Random isotopes in a harmonic checkerboard lattice: the zero-point energy

Atoms of mass 1 on the infinite checkerboard lattice (a square lattice with both diagonals in every second square) have one displacement x each. A site has 4 square bonds and 2 diagonal bonds. A bond costs ½K(x_i − x_j)², with K = 1 (square) and 3 (diagonal). Independently, with probability 1/2, each atom has its mass multiplied by 1/4.
Bound the quantum ground-state energy per atom, e, with ħ = 1.

Bounds and ranges, including those in percent, are rounded outwards (lower ends down, upper ends up). Gaps and other percentages come from the printed bounds.

Let ξ = 1 or 4 be the factor on an atom's inverse mass, so that ξ_k = ⟨ξᵏ⟩ = 5/2, 17/2, 65/2, 257/2, 1025/2. With D the force-constant matrix in mass-weighted coordinates, e = ½ tr √D per atom. This is 1.5217 to 1.5218 if every ξ = 1, and 3.0435 to 3.0436 if every ξ = 4. It is jointly concave in the ξ's and, as a trace norm, jointly convex in their square roots. By Jensen's inequality, the uniform crystal with ξ = 5/2 gives e ≤ 2.407, and that with ξ = 9/4 = ⟨√ξ⟩² gives e ≥ 2.282. The latter is also the energy of two pure domains, up to rounding.

At most μ₀ = 1 mode per atom can have ω > 0. The moments μ_k = tr Dᵏ per atom are sums over closed walks on the atoms. Staying has the weight 10/m, and stepping along a bond −K/m. Using one atom j times brings a factor ξ_j:
μ₁ = 10ξ₁ = 25
μ₂ = 100ξ₂ + 22ξ₁² = 1975/2
μ₃ = 1000ξ₃ + 660ξ₁ξ₂ − 36ξ₁³ = 91925/2
μ₄ = 10000ξ₄ + 8800ξ₁ξ₃ + 4566ξ₂² − 804ξ₁²ξ₂ + 80ξ₁⁴ = 2290306
μ₅ = 100000ξ₅ + 110000ξ₁ξ₄ + 118300ξ₂ξ₃ − 2100ξ₁²ξ₃ − 2760ξ₁ξ₂² + 1360ξ₁³ξ₂ − 120ξ₁⁵ = 474046775/4

Now 2e sums ω over the modes, and μ_k sums ω²ᵏ. By Hölder's inequality, e ≤ ½√(μ₀μ₁) ≤ 2.5000 and e ≥ ½√(μ₁³/μ₂) ≥ 1.9888. Polynomials that are nonnegative for ω ≥ 0 and have no odd power beyond ω, summed over the modes, do better:
(ω − 3)²(ω − 7)²(ω² + 20ω + 121) = ω⁶ − 137ω⁴ + 9223ω² − 42000ω + 53361 ≥ 0, so 84000e ≤ 53361μ₀ + 9223μ₁ − 137μ₂ + μ₃, or e ≤ 2.3168.
ω(ω − 4)²(ω − 7)²(149ω³ + 3278ω² + 25589ω + 74536) = 149ω⁸ − 20154ω⁶ + 987029ω⁴ − 25852400ω² + 58436224ω ≥ 0, so 116872448e ≥ 25852400μ₁ − 987029μ₂ + 20154μ₃ − 149μ₄, or e ≥ 2.1963.

Such polynomials with n double roots need the moments up to μ_2n, and the best roots are Gauss nodes. The moments are exact, from an expansion in the fluctuations of ξ with the listed number of terms.
n | μ_2n/μ_(2n−1) | terms | e ≥ | e ≤ | gap/upper bound | seconds from n − 1 to n
2 | 49.8 | 410 | 2.1998 | 2.3165 | 5.0% | 0.003
3 | 53.1 | 3234 | 2.2579 | 2.2984 | 1.8% | 0.01
4 | 55.0 | 23270 | 2.2737 | 2.2930 | 0.84% | 0.06
5 | 56.2 | 160970 | 2.2806 | 2.2909 | 0.45% | 0.5
6 | 57.2 | 1077628 | 2.2841 | 2.2901 | 0.26% | 3
In all, 2.2841 ≤ e ≤ 2.2901.

The random mixture lies 0.06% to 0.33% above two pure domains, so zero-point motion strictly favours demixing. At other probabilities, with n = 5 or the domains for the lower bound:
probability | μ₁ | μ₂ | e ≥ | e ≤ | excess over domains
0.1 | 13 | 287.18 | 1.6738 (domains) | 1.6784 | at most 0.28%
0.25 | 17.5 | 542.375 | 1.9021 (domains) | 1.9091 | at most 0.37%
0.75 | 32.5 | 1457.375 | 2.6630 (domains) | 2.6696 | at most 0.25%
0.9 | 37 | 1751.18 | 2.8913 (domains) | 2.8951 | at most 0.14%